Ground state of 18 particles with the image-screened repulsion 1/r − 1/√(r² + 1) in a 2D harmonic trap

18 identical classical particles move in 2 dimensions, each with the energy U = ρ²/2 at distance ρ from the centre. Each of the 153 pairs adds v = 1/r − 1/√(r² + 1), with r the straight-line distance. Enclose the lowest energy E₀ over all configurations.

Bounds, including the cost of any other n, are rounded outwards (lower ones down, upper ones up). Gaps come from the printed bounds, and shares of the gap are rounded so that they add up.

The tangent in r² at r = 1.81 gives v ≥ 0.15989 − 0.027776r² (rounded outwards). As Σ_pairs r² ≤ 18 Σρ², each particle is left with U − 0.499968ρ² ≥ 0, and E₀ ≥ 24.4. A regular 18-gon at ρ = 1.63 has the distances 0.566, 1.115, 1.63, 2.095, 2.497, 2.823, 3.063, 3.21, 3.26. Unrounded, they give v = 0.896, 0.229, 0.0906, 0.0465, 0.0287, 0.0203, 0.0161, 0.0141, 0.0135, with U = 1.3285, so E₀ ≤ 48.2.

The best of 600 numerical descents (one mirror line), with its particles grouped by ρ, and with distances and energies from the unrounded positions:
particles | ρ | azimuths φ (°) | nearest r | ΣU | Σv within
1 | 0.005 | 328 | 0.903 | 1×10⁻⁵ | 0
6 | 0.91 to 0.92 | 29 89 148 206 266 328 | 0.89 to 0.91 | 2.501 | 2.933
11 | 1.71 to 1.86 | 0 33 65 98 131 165 197 231 263 296 328 | 0.94 to 1 | 17.648 | 4.282
Pairs between rows add 2.140 (1 with 2), 0.783 (1 with 3), 7.182 (2 with 3). The total, verified and rounded up, gives E₀ ≤ 37.470.

Let K(x, x′) = Σ_m K_m(ρ, ρ′) cos m(φ − φ′). If each K_m is a positive semidefinite form in a few functions of ρ, then Σ_ij K, with i = j included, is a sum of squares. Subtracting it and sharing the one-body terms among the pairs gives E₀ ≥ 153 min [v − 2K(x, x′) + W(x) + W(x′)] with W = [U − K(x, x)]/17. With functions adapted to the trial configuration above, a semidefinite program picks K at sampled positions, and the minimum is then bounded rigorously on small cells, and far out by the growth of U. Its dual, the relaxed optimum, is a pair distribution that no configuration need have. The table gives its (uncertified) particle count and mean ρ in zones cut midway between the rows above. Gaps are relative to 18a|v′(a)| = 13.0, with a = 0.939 the median nearest distance.
functions for m = 0, 1, … | relaxed optimum | lower bound | gap | seconds
3 2 1 1 | 0.18 at 0.16, 12.53 at 1.04, 5.29 at 1.84 | 31.28 | 48% | 6.1
4 3 2 2 1 1 | 0.94 at 0.06, 3.47 at 0.75, 13.59 at 1.58 | 35.22 | 17% | 7.0
5 4 3 3 2 2 2 1 1 1 | 0.61 at 0.23, 6.03 at 0.83, 11.36 at 1.75 | 36.980 | 3.8% | 7.3
7 6 5 5 4 4 3 3 2 2 2 1 1 1 | 1.02 at 0.03, 6.25 at 0.93, 10.73 at 1.8 | 37.427 | 0.33% | 11
9 8 7 7 6 6 5 5 5 4 4 3 3 2 2 2 2 1 1 1 | 1 at ≈0, 6.06 at 0.92, 10.94 at 1.79 | 37.450 | 0.15% | 20

A harmonic costs nothing on a thin ring where its own sum vanishes. On the trial's largest row, the unrounded angles give Σ_ij cos m(φ − φ′) = 0.01, 2×10⁻⁵, 7×10⁻⁶, 0.001, 0.04, 0.05, 0.001, 2×10⁻⁵, 0.002, 0.61, 119.1, 0.93, 9×10⁻⁵, 0.0005 for m = 1 to 14. Of the best kernel's gap of 0.020 (with shares from unrounded values), 14% is the trial's Σ_ij K, led by m = 5 (4%), m = 1 (4%) and m = 6 (3%). Passing from sampled positions to whole cells loses 57%, and the rest is pairs above the minimum.

The number n of particles with ρ < 0.4375 is 1 in the trial and 1 in the best kernel's relaxed optimum. Once n is fixed, pairs with two, one or no particles there can have separate minima. For n = 1 a new kernel gives 17 × 0.244881 + 136 × 0.24476 ≥ 37.450. One more kernel is made for n = 0 and one for n = 2 to 18 together (73 s in all), and each n takes the best bound from any kernel, the earlier ones included:
n | E, at least
0 | 37.587
1 | 37.450
2 | 37.566
3 | 37.707
4 to 18 | 37.850
Every ground state thus has n = 1, and any other n costs at least 0.096 more. In all, 37.450 ≤ E₀ ≤ 37.470, a gap of 0.15% against the tangent's 101%.